Borromean windows of AABC and its parts, in barrier-ringed wells

Particles move in the three-dimensional continuum at zero total momentum, with H = Σkᵢpᵢ² + gΣxᵢⱼ v(rᵢⱼ), p = −i∇ and v(r) = −exp(−r²) + 0.3 exp(−(r/2)²). Here k = ħ²/2m is 1 for A, 1 for B and 1 for C, and x is 0 for AA, 1 for AB, 0.85 for AC and 0 for BC. Like particles are bosons. For AAB, AAC, ABC and AABC, numbered as written, bound the critical g above which H has negative spectrum. Which can be bound while none of their parts is?

Bounds are rounded outwards (lower ones down, upper ones up), which can only narrow a proved window. The table's ratios come from the printed bounds, and are also rounded outwards.

Counting nodes at zero energy shows that p² + gv first binds at g₀ ∈ [8.9724, 8.9725]. So a pair binds at g₀(kᵢ + kⱼ)/x, which is in [17.944, 17.945] for AB and [21.111, 21.112] for AC.
If the kinetic energy T is at least Σaᵢⱼpᵢⱼ², with each pᵢⱼ conjugate to rᵢⱼ, then H ≥ 0 for g ≤ g₀ min(a/x). The naive shares (kᵢ + kⱼ)/(number of bodies − 1) drop each pair's overall motion, and Hall and Post's (kᵢ + kⱼ)(mᵢ + mⱼ)/Σm do not. Better still, take a simplex with squared edges Dᵢⱼ, put (Dⱼₗ − Dᵢₗ)/2Dᵢⱼ of each spectator's pₗ into pᵢⱼ, match T whenever pᵢ = −pⱼ and the rest vanish, and tune D until a is nearly proportional to x. Shares and their equations are exact rationals, used unrounded, and decimals of a/x are rounded down. In the other direction, a trial state has negative energy above g = ⟨T⟩/⟨−Σxv⟩.

AAB. For AB, the naive a/x = 1 gives 8.972, and Hall and Post's 4/3 gives 11.963. Edges D₁₂ = 38 and D₁₃ = 26 give p₁₂ = (p₁ − p₂)/2 and p₁₃ = (p₁ − p₃)/2 − (3/13)p₂. Matching needs
a₁₂ + (361/338) a₁₃ = 2
(1/4) a₁₂ + (725/676) a₁₃ = 2
so T = (4/363) p₁₂² + (676/363) (p₁₃² + p₂₃²). Now a/x ≥ 1.862, and nothing binds up to 16.706.

AAC. For AC, the naive a/x = 20/17 gives 10.555, and Hall and Post's 1.568 gives 14.068. Edges D₁₂ = 38 and D₁₃ = 26 give p₁₂ = (p₁ − p₂)/2 and p₁₃ = (p₁ − p₃)/2 − (3/13)p₂. Matching needs
a₁₂ + (361/338) a₁₃ = 2
(1/4) a₁₂ + (725/676) a₁₃ = 2
so T = (4/363) p₁₂² + (676/363) (p₁₃² + p₂₃²). Now a/x ≥ 2.190, and nothing binds up to 19.649.

ABC. For AB and AC, the naive a/x = (1, 20/17) gives 8.972, and Hall and Post's (4/3, 1.568) gives 11.963. Edges D₁₂ = 29, D₁₃ = 89 and D₂₃ = 95 give p₁₂ = (p₁ − p₂)/2 + (3/29)p₃, p₁₃ = (p₁ − p₃)/2 + (33/89)p₂ and p₂₃ = (p₂ − p₃)/2 + (6/19)p₁. Matching needs
a₁₂ + 0.0167 a₁₃ + 0.0339 a₂₃ ≈ 2
0.1573 a₁₂ + a₁₃ + 0.6655 a₂₃ ≈ 2
0.3641 a₁₂ + 0.7583 a₁₃ + a₂₃ ≈ 2
so T ≈ 1.972 p₁₂² + 1.689 p₁₃² + 0.001129 p₂₃². Now a/x ≥ (1.971, 1.987), and nothing binds up to 17.684.

AABC. For AB and AC, the naive a/x = (2/3, 0.7843) gives 5.981, and Hall and Post's (1, 20/17) gives 8.972. Edges D₁₂ = 62, D₁₃ = 49, D₁₄ = 59 and D₃₄ = 64 give p₁₂ = (p₁ − p₂)/2, p₁₃ = (p₁ − p₃)/2 − (13/98)p₂ + (5/98)p₄, p₁₄ = (p₁ − p₄)/2 − (3/118)p₂ + (15/118)p₃ and p₃₄ = (p₃ − p₄)/2 + (5/64)(p₁ + p₂). Matching needs
a₁₂ + 0.8005 a₁₃ + 0.5521 a₁₄ ≈ 2
(1/4) a₁₂ + 1.1349 a₁₃ + 0.1623 a₁₄ + 0.1780 a₃₄ ≈ 2
(1/4) a₁₂ + 0.2353 a₁₃ + 1.2252 a₁₄ + 0.3342 a₃₄ ≈ 2
0.6072 a₁₃ + 0.7866 a₁₄ + a₃₄ ≈ 2
so T ≈ 0.01006 p₁₂² + 1.570 (p₁₃² + p₂₃²) + 1.328 (p₁₄² + p₂₄²) + 0.002046 p₃₄². Now a/x ≥ (1.569, 1.562), and nothing binds up to 14.014.

Sums of correlated Gaussians (their number and time in brackets) give upper bounds. A cluster also has negative spectrum once any part of it does, which gives the better upper bound 17.945 for ABC (from AB). The last column is the critical g relative to the g at which one of the cluster's pairs first binds, so it is at most 1.
cluster | critical g ≥ | ≤, small basis | ≤, large basis | ratio
AAB | 16.706 | 17.112 (8, 0.1 s) | 17.109 (32, 1.0 s) | [0.930, 0.954]
AAC | 19.649 | 20.131 (8, 0.1 s) | 20.128 (32, 1.0 s) | [0.930, 0.954]
ABC | 17.684 | 17.985 (8, 0.08 s) | 17.947 (32, 0.6 s) | [0.985, 1.000]
AABC | 14.014 | 14.833 (10, 0.2 s) | 14.829 (48, 4.9 s) | [0.780, 0.827]
AAB is bound with no bound part for 17.109 < g ≤ 17.944. AAC is bound with no bound part for 20.128 < g ≤ 21.111. For ABC no window below the pair's 17.944 is proved. AABC is bound with no bound part for 14.829 < g ≤ 16.706.